The saturation field of the spin-1 Ising–Heisenberg comb with biquadratic exchange

Each cell n ∈ ℤ has spins aₙ and bₙ of length 1 (ħ = 1), and

H = H₀ − h Sᶻ_total, with H₀ = Σₙ [−aᶻₙaᶻₙ₊₁ + aₙ·bₙ − 0.25 (aₙ·aₙ₊₁)²].

Bracket h_sat, the least h at which the polarized state is a ground state.

Bounds and percentage ranges are rounded outwards (lower ends down, upper ends up), sometimes with a tiny safety margin, but values after ≈ are rounded to the nearest. Excesses come from the printed numbers.

The polarized state has ⟨H₀⟩ = −1 + 1 − 0.25 × 1 = −0.25 per cell. A magnon (one spin lowered by a step) of momentum k costs an eigenvalue of h + T, where the Hermitian matrix T has

T_aa = 1, T_bb = −1, T_ab = 1.

At every k, det(h + T) = h² − 2. The largest root in h is the same at every k (a flat band). Below it a magnon lowers the energy, so h_sat ≥ h₁ = √2 ≈ 1.41421.

N magnons that change H₀ by E prove h_sat ≥ −E/N. A site named twice is lowered twice. On Bloch sums of the magnon pairs a₁a₂, a₁b₂, b₁a₂ and b₁b₂ with momentum 0, H₀ changes by [[0.75, 1, 1, 0], [1, 0, 0, 1], [1, 0, 0, 1], [0, 1, 1, −2]], with lowest level at most −2.8651, so h_sat ≥ 1.4325, above h₁. Each row below limits the span from the first magnon to the last, in sites ordered a₁, b₁, a₂, …, which cramps the larger N.

N | greatest span | states | momentum | mean span | h_sat ≥ | above h₁?
2 | 48 | 98 | 0 | 2.0 | 1.4340 | yes
3 | 24 | 648 | π | 4.0 | 1.4421 | yes
4 | 12 | 860 | 0 | 6.0 | 1.4469 | yes
5 | 8 | 756 | π | 7.8 | 1.3675 | no
6 | 6 | 432 | 0 | 5.8 | 1.2116 | no

The four magnons favour b₁b₂b₃b₄ (45%), b₁a₂b₃b₄ (9.5%) and b₁b₂a₃b₄ (9.5%), with the rest spread over other configurations. A matrix-product state of bond dimension 16 has ⟨H₀⟩ ≤ −1.71177 and ⟨Sᶻ⟩ ≥ 1.00000 per cell, which gives h_sat ≥ (−0.25 + 1.71177)/(2 − 1.00000) ≥ 1.4617.

From above, H is the sum of the translates of

K = −aᶻ₁aᶻ₂ + a₁·b₁ − (1/4) (a₁·a₂)² − h[(1/2) (aᶻ₁ + aᶻ₂) + bᶻ₁],

whose polarized state lies below all its states with 1, 2, 3 and 4 magnons beyond h ≈ 2.00000, 1.423, 1.135 and 1.188 respectively (no larger number needs more than the highest of these), so h_sat ≤ 2.00001. Longer runs of sites, and added terms that cancel between translates, give these upper bounds:

best cluster tried of each length | equal shares | best terms added | excess over 1.4617 | time
a₁b₁a₂ | 2.00001 | 1.478 | 1.1% | 0.04 s
a₁…b₂ | 1.478 | 1.478 | 1.1% | 0.05 s
a₁…a₃ | 1.823 | 1.4633 | 0.11% | 0.2 s
a₁…b₃ | 1.50001 | 1.4632 | 0.10% | 0.8 s

So 1.4617 ≤ h_sat ≤ 1.4632, which exceeds h₁ by 3.3 to 3.5%. The lower bound comes from the matrix-product state, and the upper from the row a₁…b₃, by separate certificates that are not printed.

With coupling g on (aₙ·aₙ₊₁)², and 2, 3 and 4 magnons kept within spans of only 32, 16 and 10 sites, which can understate or hide their binding:

g | h₁ | reached at | from 2 to 4 magnons | best upper bound on a₁…b₃
−0.125 | √2 ≈ 1.4142 | every k | 1.4410 (N = 4) | 1.4533
−0.375 | √2 ≈ 1.4142 | every k | 1.4550 (N = 4) | 1.4785
−0.5 | √2 ≈ 1.4142 | every k | 1.4673 (N = 4) | 1.5051
−0.75 | √2 ≈ 1.4142 | every k | 1.5322 (N = 4) | 1.6564
−1 | √2 ≈ 1.4142 | every k | 1.8279 (N = 2) | 1.9900